Raising a lower bound a few operators at a time: 4 electrons in 5 orbitals of Zn(NH₃)H₂ with its Zn–N bond stretched to 2.70 Å

Zn(NH₃)H₂, trigonal planar at the metal, with its Zn–N bond stretched from 2.03 to 2.70 Å. Bond lengths in Å: N–H3 1.02. We keep 4 electrons in 5 localized RHF/def2-SVP orbitals, and freeze the other 38. Filled in the mean field: 1 = σ(N–H3), 2 = sp(N). Empty: 3 = p(Zn), 4 = sp(Zn), 5 = σ*(N–H3).

Let a_p and b_p remove an up and a down electron from orbital p, and E_pq = a_p†a_q + b_p†b_q. Then H = Σ h_pq E_pq + ½ Σ (pq|rs) (E_pq E_rs − δ_qr E_ps) is defined by these rounded integrals, with h_pq = h_qp and (pq|rs) = (qp|rs) = (rs|pq). Any others are set to zero. That can drop small repulsion integrals, apart from their mean field, which we add to h. With that and the rounding, this H is only a model of the active space. Energies are in millihartree.
h11 = −2593, h22 = −2231, h33 = −559, h44 = −806, h55 = −1579, h12 = −151, h13 = 43, h14 = 21, h15 = −284, h23 = −6, h24 = 261, h25 = −33, h34 = −16, h35 = 20, h45 = 41
(11|11) = 765, (11|22) = 514, (11|33) = 173, (11|44) = 244, (11|55) = 675, (22|22) = 689, (22|33) = 213, (22|44) = 322, (22|55) = 487, (33|33) = 356, (33|44) = 302, (33|55) = 169, (44|44) = 345, (44|55) = 235, (55|55) = 662
(12|12) = 35, (14|14) = 4, (15|15) = 166, (23|23) = 2, (24|24) = 47, (25|25) = 28, (34|34) = 25, (45|45) = 4
(11|12) = 17, (11|13) = −24, (11|14) = −6, (11|15) = 47, (11|23) = 3, (11|24) = −84, (11|25) = 25, (11|34) = 8, (11|35) = −2, (22|12) = 35, (22|13) = −10, (22|14) = −10, (22|15) = 130, (22|24) = −103, (22|25) = −4, (22|35) = −5, (22|45) = 2, (33|12) = 7, (33|13) = 3, (33|14) = −3, (33|15) = 11, (33|24) = 25, (33|35) = 3, (33|45) = 4, (44|12) = 13, (44|14) = −5, (44|15) = 36, (44|24) = 13, (44|25) = −2, (44|45) = 4, (55|12) = 7, (55|13) = −20, (55|14) = −4, (55|15) = 10, (55|23) = 2, (55|24) = −80, (55|25) = 18, (55|34) = 7, (55|45) = 3
(12|14) = −10, (12|15) = 13, (12|24) = −5, (12|25) = 23, (12|34) = 4, (12|45) = −9, (13|24) = 4, (14|15) = −2, (14|25) = −8, (14|45) = 3, (15|23) = −2, (15|24) = −37, (15|25) = −12, (15|34) = −3, (15|35) = −8, (23|34) = 6, (24|35) = 3, (25|34) = 4, (25|45) = −9

E₀ is the lowest energy of this finite-basis H for 4 electrons with total spin 0. ⟨H⟩ is linear in the moments γ_pq = ⟨E_pq⟩ and Γ(pq|rs) = ⟨E_pq E_rs⟩ − δ_qr γ_ps, the spin-free one- and two-electron reduced density matrices (RDMs). As H is real, we can take the state to be real, with γ_pq = γ_qp and Γ(pq|rs) = Γ(rs|pq) = Γ(qp|sr). Minimizing ⟨H⟩ over all values of the moments that meet a chosen set of necessary conditions is a semidefinite program, and gives a lower bound (the variational 2-RDM method, or bootstrap).

Our operators are the excitations E_pq, the triplet excitations M_pq = √6 b_p†a_q, the singlet pairs S_pq = b_q a_p + b_p a_q, the triplet pairs T_pq = √6 a_q a_p, the hole pairs S† and T†, and c_p = √2 a_p and c†. The square roots only clear fractions. Averaging a state over all directions of its spin leaves γ and Γ unchanged, so we always do so, for trial states too. Then γ and Γ determine the averages of our operators' products. Normal ordering gives
⟨E_pq†E_rs⟩ = δ_pr γ_qs + Γ(qp|rs)
⟨M_pq†M_rs⟩ = 3δ_pr γ_qs − Γ(qp|rs) − 2Γ(qs|rp)

The N-representability conditions that we impose are:
- Sum rules, two for the number of electrons and one for the total spin: Σ γ_pp = 4, Σ_r Γ(pq|rr) = 3γ_pq and Σ_r Γ(pr|rq) = 0.
- Box bounds: 0 ≤ γ_pp ≤ 2, 0 ≤ Γ(pp|qq) ≤ 4, and any other γ is within ±1 and Γ within ±2.
- ⟨A†A⟩ ≥ 0 for each single operator A above.
- The square O†O has ⟨O†O⟩ ≥ 0 for every real combination O of the operators in a chosen basis, so that their moment matrix ⟨A†B⟩ is positive semidefinite. It has a block for each type of operator, and the constant 1 counts as type E. Complete blocks give the P (S, T), Q (S†, T†) and G (E, M) conditions.

This H is small enough to diagonalize, so we do that first. To make a trial state, we take the main kets of the exact lowest state, and optimize and round their amplitudes. This trial state, which we don't normalize, gives an upper bound. In its kets, pq creates the singlet pair a_p†b_q† + a_q†b_p†, and pp creates a_p†b_p†.
ψ = 1000|11 22⟩ − 90|22 55⟩ − 32|11 44⟩ − 17|11 55⟩ + 15|15 24⟩ − 13|12 55⟩ + 11|11 24⟩ − 6|12 45⟩ − 3|15 22⟩ − 3|15 44⟩ + 3|44 55⟩ − 2|13 24⟩ + 2|22 45⟩
Its energy is U ≈ −6227.771, and its correlation energy, counted from its first ket, is 20. The orbitals hold 1.98, 2.00, 0.00, 0.00 and 0.02 electrons. By the gap we mean U minus the lower bound, and by a gain or loss a rise or fall of the lower bound. We also solve with complete blocks beforehand, and use that bound and E₀ to judge our progress and decide when to stop.

We start with these operators in the basis:
Complete blocks: S, S†, T, T†
The bound is then −6246.67.

At each step we look for single operators or small groups that would rule out the current minimizer, and shortlist them, mainly by cheap estimates that use ψ. We try each candidate by solving again, and keep the one that raises the bound most per operator. Those that we show or work through are picked afterwards: the winner, and a sample that favours large gains and violations. Choices are made before rounding, and ties or very near ties are broken arbitrarily. Gains, losses and computed bounds follow from the rounded gaps, so a very small gain or loss shows as zero. Moments, matrix entries, weights and other diagnostics are each rounded from unrounded values, so they can disagree in the last digits, or show as zero when small. Numbers are computed in floating point unless they are called proved. Proved bounds are rounded outwards, and the windows between them come from the printed numbers, as do percentages. By the minimizer we mean the optimal moments, taken near their analytic centre if they aren't unique.

The dual solution is a certificate: it writes ⟨H⟩ as the bound plus nonnegative terms, such as weighted squares. A term's slack is its value in ψ, so the slacks add up to the gap and show where the bound, or ψ, falls short. In a tight certificate, an operator's square can therefore have a large weight only if the operator nearly annihilates ψ. A certificate's split into squares isn't unique, so squares that we quote in different places can come from different splits. If a square averages to −v at the minimizer, forcing it up to zero should raise the bound by about kv²/2, where k is its stiffness. A new operator often gains more than that, since it allows other squares too. One extra solve gives the stiffness of every square: 1/k = gᵀ(∇²Φ)⁻¹g, where g is the gradient of that average with respect to the independent moments, and Φ = −μ Σ log det is the interior-point solver's barrier, summed over the blocks and scalar inequalities, at the central path's point with μ = gap/200.

Step 1. The gap is 18.90. We try 22 candidates, and show 8.
Slack in each block or other part of the certificate, leaving out any that rounds to zero: single operators 0.2, S 4.7, S† 4.3, T 9.1, T† 0.6.
(a) The minimizer has Γ(15|24) = 0.44 (0.07 in ψ; coefficient −74 in ⟨H⟩, counting every term with this moment), γ11 = 1.98, γ22 = 1.97, γ55 = 0.025, Γ(15|15) = −0.22, Γ(15|42) = 0.00, Γ(15|51) = 0.000 and Γ(24|42) = 0.01. For O = E15 − 0.2 E42 + 0.1 E51,
⟨O†O⟩ = [γ55 + Γ(15|51)] + 0.04[γ22 + Γ(24|42)] + 0.01[γ11 + Γ(15|51)] − 0.4Γ(15|24) + 0.2Γ(15|15) − 0.04Γ(15|42) = 0.025 + 0.079 + 0.020 − 0.176 − 0.044 + 0.000 = −0.096, against 0.055 in ψ.
Adding E15, E42 and E51 would give the enlarged matrix the lowest eigenvalue −0.091, whose eigenvector's square has stiffness 2200, which suggests a gain of 9.1. They gain 14.58.
(b) The minimizer has γ22 = 1.970 (1.995 in ψ). For A = M12, B = M21 and C = M25,
⟨A†A⟩ = 3γ22 − 2Γ(11|22) − Γ(12|21) = 0.000
⟨A†B⟩ = −3Γ(12|12) = −0.011, ⟨B†B⟩ = 3γ11 − 2Γ(11|22) − Γ(12|21) = 0.015
⟨A†C⟩ = −3Γ(12|52) = 0.000, ⟨B†C⟩ = 3γ15 − Γ(12|25) − 2Γ(15|22) = 0.033, ⟨C†C⟩ = 3γ55 − 2Γ(22|55) − Γ(25|52) = 0.07
So O = A + 0.9B − 0.4C has ⟨O†O⟩ = −0.020, against 0.040 in ψ.
Adding M12, M21 and M25 would give eigenvalue −0.010 and stiffness 1400, so we expect 0.07. They gain 0.13.
Gains from other candidates: E12, E21 and E41 → 0.12; E15 and E42 → 6.97; E45, E52 and E54 → 0.13; M12 and M21 → 0.07; M14, M45 and M54 → 0.11; M45 and M54 → 0.04.
We keep E15, E42 and E51.

Step 2. The gap is 4.32. We try 27 candidates, and show 7.
Terms with most slack, taking at most one from each block: the square of T14 − 0.68 T24 + 0.49 T25 − 0.38 T15 + … with weight 23 has 0.8; the square of E15 + 0.1 E51 − 0.06 E42 with weight 473 has 0.7.
(a) The minimizer has Γ(15|42) = 0.012 (−0.009 in ψ; coefficient −74 in ⟨H⟩), γ11 = 1.98, γ44 = 0.008, γ55 = 0.022, Γ(15|15) = −0.19, Γ(15|24) = 0.11, Γ(15|51) = 0.002 and Γ(24|42) = 0.001. For O = E24 − 0.9 E15 − 0.1 E51,
⟨O†O⟩ = [γ44 + Γ(24|42)] + 0.81[γ55 + Γ(15|51)] + 0.01[γ11 + Γ(15|51)] − 1.8Γ(15|42) − 0.2Γ(15|24) + 0.18Γ(15|15) = 0.009 + 0.019 + 0.020 − 0.022 − 0.022 − 0.034 = −0.030, against 0.010 in ψ.
Adding E24 would give eigenvalue −0.032 and stiffness 4900, so we expect 2.5. It gains 1.74.
(b) The minimizer has Γ(25|52) = −0.0208 (−0.0176 in ψ; coefficient 28 in ⟨H⟩) and γ15 = −0.06 (0.00 in ψ; coefficient −568 in ⟨H⟩). For A = M55, B = M22 and C = M51,
⟨A†A⟩ = 3γ55 − 3Γ(55|55) = 0.005
⟨A†B⟩ = −Γ(22|55) − 2Γ(25|52) = 0.0062, ⟨B†B⟩ = 3γ22 − 3Γ(22|22) = 0
⟨A†C⟩ = 3γ15 − 3Γ(15|55) = −0.20, ⟨B†C⟩ = −2Γ(12|25) − Γ(15|22) = 0.00, ⟨C†C⟩ = 3γ11 − 2Γ(11|55) − Γ(15|51) = 5.92
So O = A − 0.9B + 0.03C has ⟨O†O⟩ = −0.013, against 0.012 in ψ.
Adding M22, M51 and M55 would give eigenvalue −0.0072 and stiffness 3300, so we expect 0.09. They gain 0.16.
Gains from other candidates: E11 → 0.26; E14 → 0.05; E22 → 0.27; E44 → 0.25; M22 and M55 → 0.07.
We keep E24, which moves an electron from sp(Zn) to sp(N). To see why E24 and E51 go together, note that E24|15 24⟩ = 2 E51|11 22⟩ and E24|12 45⟩ = −E51|11 22⟩. In ψ, |15 24⟩, |12 45⟩ and |11 22⟩ have amplitudes 15, −6 and 1000, so they cancel in E24 − 0.036 E51. Its square averages to 0.0026 in ψ, against 0.0052 for E24 alone. The new certificate has E24 in the square of E24 − 0.36 E15 − 0.08 E51 + 0.07 E42, with weight 109, and its cross terms with E24 supply −17 of the coefficient −74 of Γ(15|24) in ⟨H⟩.

Step 3. The gap is 2.583. We try 27 candidates.
Terms with most slack: the square of E15 − 0.37 E24 + 0.11 E51 − 0.06 E42 with weight 330 has 0.44; the square of S25† + 0.25 S12† + 0.04 S11† − 0.03 S14† + … with weight 159 has 0.41; the square of T45 + 0.7 T14 − 0.47 T15 − 0.36 T34 + … with weight 39 has 0.37.
As a check, we then solve for each operator not yet in block E, with these gains: the constant → 0.535; E11 → 0.582; E12 → 0.014; E13 → 0.034; E14 → 0.001; E21 → 0.020; E22 → 0.560; E23 → 0.056; E25 → 0.011; E31 → 0.023; E32 → 0.066; E33 → 0.013; E34 → 0.018; E35 → 0.002; E41 → 0.010; E43 → 0.002; E44 → 0.439; E45 → 0.028; E52 → 0.147; E53 → 0.004; E54 → 0.051; E55 → 0.152.
The best of these is also the best of our candidates. We keep E11, which counts the electrons in σ(N–H3). The new certificate has E11 in the square of E24 − 0.8 E15 − 0.11 E51 − 0.018 E11 + …, with weight 128.

Step 4. The gap is 2.001. We try 25 candidates, and show 8.
Slack by part: E 0.36, S 0.45, S† 0.55, T 0.64.
(a) The minimizer has Γ(15|44) = 0.006 (0.001 in ψ; coefficient 72 in ⟨H⟩). For A = E15, B = E44, C = E51 and D = E42,
⟨A†A⟩ = γ55 + Γ(15|51) = 0.0191
⟨A†B⟩ = Γ(15|44) = 0.0058, ⟨B†B⟩ = γ44 + Γ(44|44) = 0.012
⟨A†C⟩ = Γ(15|15) = −0.1788, ⟨B†C⟩ = Γ(15|44) = 0.006, ⟨C†C⟩ = γ11 + Γ(15|51) = 1.98
⟨A†D⟩ = Γ(15|24) = 0.077, ⟨B†D⟩ = γ24 + Γ(24|44) = 0.025, ⟨C†D⟩ = Γ(15|42) = −0.01, ⟨D†D⟩ = γ22 + Γ(24|42) = 1.99
So O = A − 0.4B + 0.1C − 0.03D has ⟨O†O⟩ = −0.0022, against 0.0012 in ψ.
Adding E44 would give eigenvalue −0.0022 and stiffness 210000, so we expect 0.51. It gains 0.499.
(b) The minimizer has Γ(22|55) = 0.029 (0.034 in ψ) and Γ(55|55) = 0.0191 (0.0173 in ψ). For A = M55 and B = M22,
⟨A†A⟩ = 3γ55 − 3Γ(55|55) = 0
⟨A†B⟩ = −Γ(22|55) − 2Γ(25|52) = 0.0062, ⟨B†B⟩ = 3γ22 − 3Γ(22|22) = 0.005
So O = A − 0.7B has ⟨O†O⟩ = −0.0062, against 0.0057 in ψ.
Adding M22 and M55 would give eigenvalue −0.0041 and stiffness 11000, so we expect 0.092. They gain 0.073.
Gains from other candidates: E22 → 0.292; E23 → 0.062; E45 → 0.035; E52 → 0.212; M21, M22 and M55 → 0.101; M22, M24 and M55 → 0.114.
We keep E44, which counts the electrons in sp(Zn).

Step 5. The gap is 1.502. We try 23 candidates, and show 8.
Terms with most slack: the square of S25† + 0.35 S12† + 0.07 S11† − 0.06 S15† + … with weight 138 has 0.32; the square of T15 + 0.91 T24 − 0.2 T25 − 0.16 T34 + … with weight 82 has 0.25; the square of S45 + 0.97 S55 − 0.39 S34 + 0.27 S44 + … with weight 63 has 0.23.
The off-diagonal moments that lower the minimizer's energy most, relative to ψ, are Γ(11|24) = 0.049 (0.042 in ψ; coefficient −168 in ⟨H⟩), Γ(22|24) = 0.026 (0.022 in ψ; coefficient −206 in ⟨H⟩) and Γ(24|24) = −0.083 (−0.064 in ψ; coefficient 47 in ⟨H⟩).
The minimizer has Γ(15|23) = 0.04 (0.00 in ψ; coefficient −4 in ⟨H⟩). For A = E15, B = E51, C = E42 and D = E32,
⟨A†A⟩ = γ55 + Γ(15|51) = 0.01900
⟨A†B⟩ = Γ(15|15) = −0.1791, ⟨B†B⟩ = γ11 + Γ(15|51) = 1.981
⟨A†C⟩ = Γ(15|24) = 0.0733, ⟨B†C⟩ = Γ(15|42) = −0.010, ⟨C†C⟩ = γ22 + Γ(24|42) = 1.99
⟨A†D⟩ = Γ(15|23) = 0.045, ⟨B†D⟩ = Γ(15|32) = 0.00, ⟨C†D⟩ = Γ(23|42) = 0.00, ⟨D†D⟩ = γ22 + Γ(23|32) = 1.99
So O = A + 0.09B − 0.04C − 0.02D has ⟨O†O⟩ = −0.00080, against 0.0014 in ψ.
Adding E32 would give eigenvalue −0.0010 and stiffness 50000, so we expect 0.025. It gains 0.079.
Other candidates:
add | lowest eigenvector of the enlarged matrix | eigenvalue −v | eigenvector's square in ψ | k | kv²/2 | gain
E22 | 0.8 E24 − 0.6 E15 + 0.1 E44 − 0.05 E22 + … | −0.000086 | 0.00046 | 270000 | 0.001 | 0.012
E23 | 0.7 E23 − 0.6 E15 + 0.2 E24 − 0.08 E51 + … | −0.0056 | 0.00082 | 4400 | 0.069 | 0.075
E31 | E24 − 0.1 E15 + 0.08 E44 + 0.011 E31 + … | −0.00025 | 0.00035 | 510000 | 0.016 | 0.033
E52 | E15 − 0.1 E44 + 0.09 E51 − 0.018 E52 + … | −0.00066 | 0.00016 | 710000 | 0.15 | 0.211
M22, M24, M55 | 0.8 M55 − 0.6 M22 − 0.2 M24 | −0.0046 | 0.0033 | 8100 | 0.086 | 0.100
M22, M55 | 0.8 M55 − 0.6 M22 | −0.0040 | 0.0038 | 13000 | 0.10 | 0.094
M44, M55 | 0.9 M55 + 0.5 M44 | −0.0028 | 0.0031 | 21000 | 0.082 | 0.082
We keep E52, which moves an electron from sp(N) to σ*(N–H3).

Step 6. The gap is 1.291. We try 22 candidates.
Slack by part: single operators 0.03, E 0.11, S 0.35, S† 0.44, T 0.36.
As a check, we then solve for each operator not yet in block E, with these gains: the constant → 0.005; E12 → 0.000; E13 → 0.028; E14 → 0.015; E21 → 0.001; E22 → 0.013; E23 → 0.069; E25 → 0.100; E31 → 0.031; E32 → 0.076; E33 → 0.015; E34 → 0.004; E35 → 0.000; E41 → 0.006; E43 → 0.005; E45 → 0.003; E53 → 0.002; E54 → 0.001; E55 → 0.004.
The best of these is also the best of our candidates. We keep E25, which moves an electron from σ*(N–H3) to sp(N). Note that E25|11 55⟩ = E52|11 22⟩. These kets have amplitudes −17 and 1000 in ψ, so they cancel in E25 + 0.017 E52. Its square averages to 0.00053 in ψ, against 0.0011 for E25 alone. The new certificate has E25 in the square of E25 − 0.62 E24 − 0.18 E15 + 0.025 E52 + …, with weight 57, and its cross terms with E25 supply −20 of the coefficient −24 of Γ(15|52) in ⟨H⟩.

Step 7. The gap is 1.191. We try 23 candidates, and show 6.
add | eigenvector | −v | in ψ | k | kv²/2 | gain
E13 | 0.7 E13 + 0.5 E24 + 0.4 E25 − 0.3 E15 + … | −0.0013 | 0.00069 | 20000 | 0.017 | 0.056
E23 | 0.7 E23 − 0.6 E15 + 0.2 E24 − 0.08 E51 + … | −0.0057 | 0.00069 | 4500 | 0.073 | 0.072
E32 | E15 − 0.1 E44 + 0.09 E51 − 0.023 E32 + … | −0.0011 | 0.0012 | 48000 | 0.029 | 0.076
E43 | 0.9 E15 − 0.4 E43 − 0.1 E44 + 0.1 E25 + … | −0.00012 | 0.00011 | 80000 | 0.001 | 0.004
M21, M22, M55 | 0.7 M55 − 0.6 M22 + 0.2 M21 | −0.0015 | 0.0039 | 15000 | 0.017 | 0.021
M22, M55 | 0.8 M55 − 0.6 M22 | −0.0011 | 0.0039 | 15000 | 0.009 | 0.013
We keep E32, which moves an electron from sp(N) to p(Zn).

Step 8. The gap is 1.115. We try 23 candidates, and show 8.
(a) The minimizer has Γ(13|24) = −0.022 (−0.008 in ψ; coefficient 8 in ⟨H⟩) and Γ(24|24) = −0.084 (−0.064 in ψ; coefficient 47 in ⟨H⟩). For A = E13, B = E24, C = E42 and D = E51,
⟨A†A⟩ = γ33 + Γ(13|31) = 0.00016
⟨A†B⟩ = Γ(13|42) = 0.00016, ⟨B†B⟩ = γ44 + Γ(24|42) = 0.0067
⟨A†C⟩ = Γ(13|24) = −0.0222, ⟨B†C⟩ = Γ(24|24) = −0.084, ⟨C†C⟩ = γ22 + Γ(24|42) = 2.00
⟨A†D⟩ = Γ(13|15) = 0.002, ⟨B†D⟩ = Γ(15|24) = 0.070, ⟨C†D⟩ = Γ(15|42) = −0.01, ⟨D†D⟩ = γ11 + Γ(15|51) = 1.98
So O = A + 0.6B + 0.04C − 0.02D has ⟨O†O⟩ = −0.00080, against 0.00079 in ψ.
Adding E13 would give eigenvalue −0.0011 and stiffness 17000, so we expect 0.010. It gains 0.044.
(b) The minimizer has Γ(14|25) = 0.03 (−0.02 in ψ; coefficient −16 in ⟨H⟩) and Γ(25|25) = −0.049 (−0.034 in ψ; coefficient 28 in ⟨H⟩). For A = E25, B = E52 and C = E41,
⟨A†A⟩ = γ55 + Γ(25|52) = 0.00147
⟨A†B⟩ = Γ(25|25) = −0.0489, ⟨B†B⟩ = γ22 + Γ(25|52) = 1.98
⟨A†C⟩ = Γ(14|25) = 0.0263, ⟨B†C⟩ = Γ(14|52) = 0.00, ⟨C†C⟩ = γ11 + Γ(14|41) = 1.98
So O = A + 0.025B − 0.013C has ⟨O†O⟩ = −0.000087, against 0.0015 in ψ.
Adding E41 would give eigenvalue −0.00040 and stiffness 180000, so we expect 0.014. It gains 0.024.
Gains from other candidates: E14 → 0.031; E21 and E45 → 0.010; E23 → 0.013; E31 → 0.030; E43 → 0.003; M21, M22 and M55 → 0.027.
We keep E13, which moves an electron from p(Zn) to σ(N–H3). Since E13 takes an electron from the nearly empty p(Zn), it nearly annihilates ψ, and its square averages to about 0 there. The new certificate has E13 in the square of E24 + 0.38 E13 + 0.15 E15 + 0.04 E42 + …, with weight 134, and its cross terms with E13 supply 3.9 of the coefficient 8 of Γ(13|24) in ⟨H⟩.

Step 9. The gap is 1.071. We try 23 candidates, and show 5.
Gains from some candidates: E14 → 0.033; E23 → 0.014; E35 → 0.004; E43 → 0.006; M21, M22 and M55 → 0.024.
A larger group can help where its members can't. So when progress is slow, we may also add many of a block's operators at once, and repeatedly drop those that the certificate needs least. Of the groups along the way that are small enough for one step (never over 14) and keep over 15% of the gain that the pruning starts with, we take the one that gains most per operator. Blocks that are hardly violated or lack fewer than four operators are left out. A dash means that the operators added gain too little to be worth pruning, or that pruning left no such group.
block | lowest eigenvalue if complete | missing operators | gain from all | group left by pruning | its gain | per operator
E | −0.0037 | 16 | 0.336 | E12, E14, E21, E22, E45, E54, E55 | 0.283 | 0.040
M | −0.0076 | 25 | 0.159 | M11, M13, M15, M24, M42, M44, M51, M53, M55 | 0.104 | 0.012
We keep E12, E14, E21, E22, E45, E54 and E55.

Step 10. The gap is 0.788. We try 22 candidates, and show 5.
(a) The minimizer has Γ(15|32) = 0.0015 (0.0000 in ψ; coefficient −4 in ⟨H⟩) and Γ(15|23) = 0.006 (0.000 in ψ; coefficient −4 in ⟨H⟩). For A = E23, B = E15 and C = E51,
⟨A†A⟩ = γ33 + Γ(23|32) = 0.0002
⟨A†B⟩ = Γ(15|32) = 0.0015, ⟨B†B⟩ = γ55 + Γ(15|51) = 0.0189
⟨A†C⟩ = Γ(15|23) = 0.006, ⟨B†C⟩ = Γ(15|15) = −0.180, ⟨C†C⟩ = γ11 + Γ(15|51) = 1.98
So O = A − 0.6B − 0.05C has ⟨O†O⟩ = −0.0012, against 0.0011 in ψ.
Adding E23 would give eigenvalue −0.0020 and stiffness 5800, so we expect 0.012. It gains 0.013.
(b) The minimizer has Γ(14|25) = 0.016 (−0.018 in ψ; coefficient −16 in ⟨H⟩) and Γ(24|24) = −0.085 (−0.064 in ψ; coefficient 47 in ⟨H⟩). For A = M15, B = M24, C = M51 and D = M42,
⟨A†A⟩ = 3γ55 − 2Γ(11|55) − Γ(15|51) = 0.050
⟨A†B⟩ = −2Γ(12|45) − Γ(15|42) = −0.0030, ⟨B†B⟩ = 3γ44 − 2Γ(22|44) − Γ(24|42) = 0.012
⟨A†C⟩ = −3Γ(15|15) = 0.539, ⟨B†C⟩ = −2Γ(14|25) − Γ(15|24) = −0.098, ⟨C†C⟩ = 3γ11 − 2Γ(11|55) − Γ(15|51) = 5.94
⟨A†D⟩ = −2Γ(14|25) − Γ(15|24) = −0.10, ⟨B†D⟩ = −3Γ(24|24) = 0.25, ⟨C†D⟩ = −2Γ(12|45) − Γ(15|42) = 0.00, ⟨D†D⟩ = 3γ22 − 2Γ(22|44) − Γ(24|42) = 5.98
So O = A − B − 0.1C + 0.06D has ⟨O†O⟩ = −0.020, against 0.0042 in ψ.
Adding M15, M24, M42 and M51 would give eigenvalue −0.011 and stiffness 4600, so we expect 0.28. They gain 0.267.
Gains from other candidates: M22, M23 and M55 → 0.002; M22, M44, M53 and M55 → 0.024; M22, M53 and M55 → 0.018.
We keep M15, M24, M42 and M51. Note that M24|11 44⟩ = −M42|11 22⟩. These kets have amplitudes −32 and 1000 in ψ, so they cancel in M24 − 0.032 M42. Its square averages to 0.00033 in ψ, against 0.0064 for M24 alone. The new certificate has M42 in the square of M24 − 0.67 M15 + 0.07 M51 − 0.04 M42, with weight 33, and its cross terms with M42 supply 8.0 of the coefficient 47 of Γ(24|24) in ⟨H⟩.

With 21 operators added, the bound is −6228.292 and the gap is 0.521. We stop here, because little is left to gain in this way.

To judge what completing one block would gain, we can add up kv²/2 over the negative eigenvectors that it would have at the last minimizer:
block | lowest eigenvalue | Σ kv²/2 | gain
E | −0.0016 | 0.034 | 0.098
M | −0.0028 | 0.052 | 0.148
Completing every block, which gives all of P, Q and G, would leave a gap of 0.305. Adding the T1 and T2 conditions as well, ⟨O†O + OO†⟩ ≥ 0 for every cubic O, would leave 0.031.

To see which of the first 9 choices still matter, we take each out of the final basis in turn:
operators | gain when added | loss if removed now
E15, E42, E51 | 14.58 | 18.07
E24 | 1.74 | 2.357
E11 | 0.582 | 0.099
E44 | 0.499 | 0.082
E52 | 0.211 | 0.332
E25 | 0.100 | 0.339
E32 | 0.076 | 0.068
E13 | 0.044 | 0.046
E12, E14, E21, E22, E45, E54, E55 | 0.283 | 0.503

A cheaper search takes the candidate with the highest score per operator at each step, without trying the others. Let −v be the lowest eigenvalue that the candidate's block would have at the minimizer, and s the average in ψ of that eigenvector's square. To offset the factors √6, we divide the violations in blocks M, T and T† by 3 before comparing them. From the same start, each score picks up to 17 operators, and stops sooner if it finds no candidate that fits. These are its picks, and the gap after each:
By the violation v: E15, E24, E42 and E51 → 2.583; E11 → 2.001; E23 → 1.939; E22 → 1.649; E25 and E52 → 1.333; E14 → 1.289; E13 → 1.232; E21 → 1.156; E12, E45 and E54 → 0.963; E44 and E55 → 0.800.
By the relative violation v/(v + s): M24 and M43 → 18.89; M53 → 18.89; M13 → 18.89; M44 → 18.88; M22 → 18.87; E13 and E42 → 18.86; E14 → 18.86; E15 → 11.84; E51 → 4.19; E24 → 2.528; E23 → 2.485; E44 → 2.027; E25 → 1.979; M23 → 1.978; E52 → 1.779.
By their product v²/(v + s): E15, E24, E42 and E51 → 2.583; E11 → 2.001; E23 → 1.939; E44 → 1.427; E25 and E52 → 1.119; E13 → 1.079; E12, E21, E45 and E54 → 1.010; E14 → 0.903; E22 and E55 → 0.800.
By the estimate kv²/2, capped at gap × v/(v + s): E15 and E42 → 11.93; E51 → 4.32; E24 → 2.583; E44 → 2.144; E11 → 1.502; E52 → 1.291; E25 → 1.191; E23 → 1.119; E14 → 1.088; E12, E21, E45 and E54 → 0.948; E22 → 0.916; the constant → 0.850; E31 → 0.818.
The search above, which also added many operators at once and pruned them, left 0.788 after 17 operators.

The sum-of-squares certificate for the conditions that we chose, rounded to rational numbers and verified in exact arithmetic, proves E₀ ≥ −6228.292. These are some of its main squares:
weight | operator | slack
493 | E15 − 0.13 E24 + 0.1 E51 − 0.07 E55 + … | 0.07
187 | E24 + 0.23 E44 + 0.19 E13 − 0.17 E11 + … | 0.05
88 | S11† + 0.29 S22† − 0.12 S24† − 0.12 S25† + … | 0.01
80 | S55 + 0.13 S44 + 0.09 S11 − 0.08 S15 + … | 0.01
60 | E21 + 0.83 E54 − 0.58 E12 − 0.39 E45 + … | 0.09
33 | M24 − 0.67 M15 + 0.07 M51 − 0.04 M42 | 0.02
Note that E15|22 55⟩ = E51|11 22⟩. These kets have amplitudes −90 and 1000 in ψ, so they cancel in E15 + 0.09 E51. Its square averages to 0.0030 in ψ, against 0.019 for E15 alone.

With the trial state, we have proved −6228.292 ≤ E₀ ≤ −6227.770, a window of 0.522, or 2.6% of ψ's correlation energy. Our earlier diagonalization gave E₀ ≈ −6227.802, so the lower bound is off by 0.490 and the upper by 0.032.